Freezing one spin at a time: a lower bound for the dication of 1,8-naphthoquinodimethane in the Hubbard model

The neutral parent is C₁₂H₁₀, with the SMILES [CH2]c1cccc2cccc([CH2])c12. Its 12 carbons, numbered in that order, have one π orbital each, and the 13 bonds are 1–2–…–11, 2–12, 6–12 and 10–12. The Hamiltonian is H = −t Σ hᵢⱼ + U Σ nᵢ↑nᵢ↓, where hᵢⱼ = Σσ (c†ᵢσ cⱼσ + h.c.) hops along a bond. Here t = 1 and U = 1, so energies are in units of t.

We bound E₀, the lowest energy of this finite lattice model with 10 π electrons, from below using only 12×12 matrices.

Bounds are rounded outwards (lower ones down, upper ones up), unless marked “about”. Gaps and percentages come from the printed numbers.

The Hückel levels are ±2.394, ±1.732, ±1.506, ±1 (twice) and 0 (twice), so 10 free electrons close a shell below a gap of 1.000. Minimizing the one-body part and the interaction separately gives about −15.26. From above, the best determinant found gives −13.1056 and a Lanczos vector of spin 0 over 627,264 determinants gives E₀ ≤ −13.2816, a correlation energy of 0.1760.

Every multiplet has a state with five electrons of each spin. Write H = H↑ + H↓, where H↑ has the up spins' one-body terms and half of the interaction. The down electrons don't move in H↑ (a Falicov–Kimball model), so its minimum is found by freezing them on five atoms, raising those by 0.5, and filling the lowest five levels. H↓ has the same minimum. There are 792 patterns, in 406 symmetry classes, and all were bounded in interval arithmetic in 0.04 s. These are the lowest eight and the highest two. A bond is cut if just one of its ends holds a frozen electron.

frozen on | equivalent patterns | bonds cut | moving electrons there | energy ≥
{1, 3, 5, 9, 11} | 2 | 8 | 1.33 | −6.8818
{1, 3, 5, 7, 11} | 2 | 8 | 1.34 | −6.8807
{1, 3, 9, 11, 12} | 1 | 9 | 1.35 | −6.8720
{1, 3, 7, 11, 12} | 2 | 9 | 1.36 | −6.8695
{1, 3, 5, 11, 12} | 2 | 9 | 1.36 | −6.8691
{1, 5, 7, 11, 12} | 1 | 9 | 1.36 | −6.8683
{1, 3, 5, 8, 11} | 2 | 8 | 1.42 | −6.8360
{1, 3, 6, 9, 11} | 1 | 9 | 1.44 | −6.8301
{2, 4, 6, 10, 12} | 2 | 8 | 2.08 | −6.5058
{2, 4, 6, 8, 10} | 1 | 13 | 2.05 | −6.4954

With {1, 3, 5, 9, 11} frozen, the filled levels are −2.301, −1.534, −1.374, −0.846 and −0.827, and the next is 0.358. Before rounding, the filled levels add up to the table's first energy, so E₀ ≥ 2×(−6.8818) = −13.7636. That closes 76% of the distance from −15.26 to the upper bound and leaves 274% of the correlation energy.

Nothing yet makes the frozen and the moving electrons share one density, as the two spins do at Sᶻ = 0 in any multiplet. Adding Σ wᵢ(nᵢ↑ − nᵢ↓) to H↑ and subtracting it from H↓ leaves H unchanged, and keeps the halves mirror images. A moving electron now pays wᵢ and a frozen one −wᵢ. The table gives mean densities per spin and atom for the pattern above, each rounded on its own, and tuned values of w, with w₁ = 0.

equivalent atoms | frozen | moving | trial state | w
1, 11 | 1 | 0.18 | 0.29 | 0
2, 10 | 0 | 0.56 | 0.47 | 0.12
3, 9 | 1 | 0.32 | 0.41 | 0.07
4, 8 | 0 | 0.57 | 0.48 | 0.11
5, 7 | 1/2 | 0.38 | 0.40 | 0.06
6 | 0 | 0.54 | 0.48 | 0.11
12 | 0 | 0.44 | 0.42 | 0.08

lowest patterns now | bonds cut | filled levels' sum ≥ | Σw over the pattern | energy ≥
{2, 4, 6, 8, 10} | 13 | −6.1030 | 0.57 | −6.6730
{2, 3, 6, 8, 10} | 11 | −6.1387 | 0.53 | −6.6687
{1, 4, 6, 8, 10} | 11 | −6.2184 | 0.45 | −6.6684
{1, 2, 4, 8, 10} | 9 | −6.2078 | 0.46 | −6.6678
{1, 2, 4, 9, 10} | 7 | −6.2474 | 0.42 | −6.6674
{2, 3, 5, 8, 10} | 10 | −6.1865 | 0.48 | −6.6665

So E₀ ≥ 2×(−6.6730) = −13.3460, and the gap shrinks by 87%, to 37% of the correlation energy. For other U and electron numbers N the same steps give:

U | N | a lowest pattern at w = 0 | bonds cut | E₀ ≥ | with tuned w | E₀ ≤ (determinant)
−4 | 10 | {2, 4, 6, 8, 10} | 13 | −28.462 | −27.881 | −25.998
0.5 | 10 | {1, 3, 5, 9, 11} | 8 | −14.471 | −14.249 | −14.180
2 | 10 | {1, 3, 5, 9, 11} | 8 | −12.573 | −11.834 | −10.974
4 | 10 | {1, 3, 5, 7, 11} | 8 | −10.888 | −9.961 | −7.557
8 | 10 | {1, 3, 5, 7, 11} | 8 | −9.112 | −8.268 | −5.218
16 | 10 | {1, 3, 5, 7, 11} | 8 | −7.777 | −7.335 | −4.323
1 | 8 | {1, 4, 5, 11} | 4 | −12.588 | −12.303 | −11.963
1 | 12 | {1, 3, 5, 6, 8, 10} | 11 | −12.875 | −12.875 | −12.477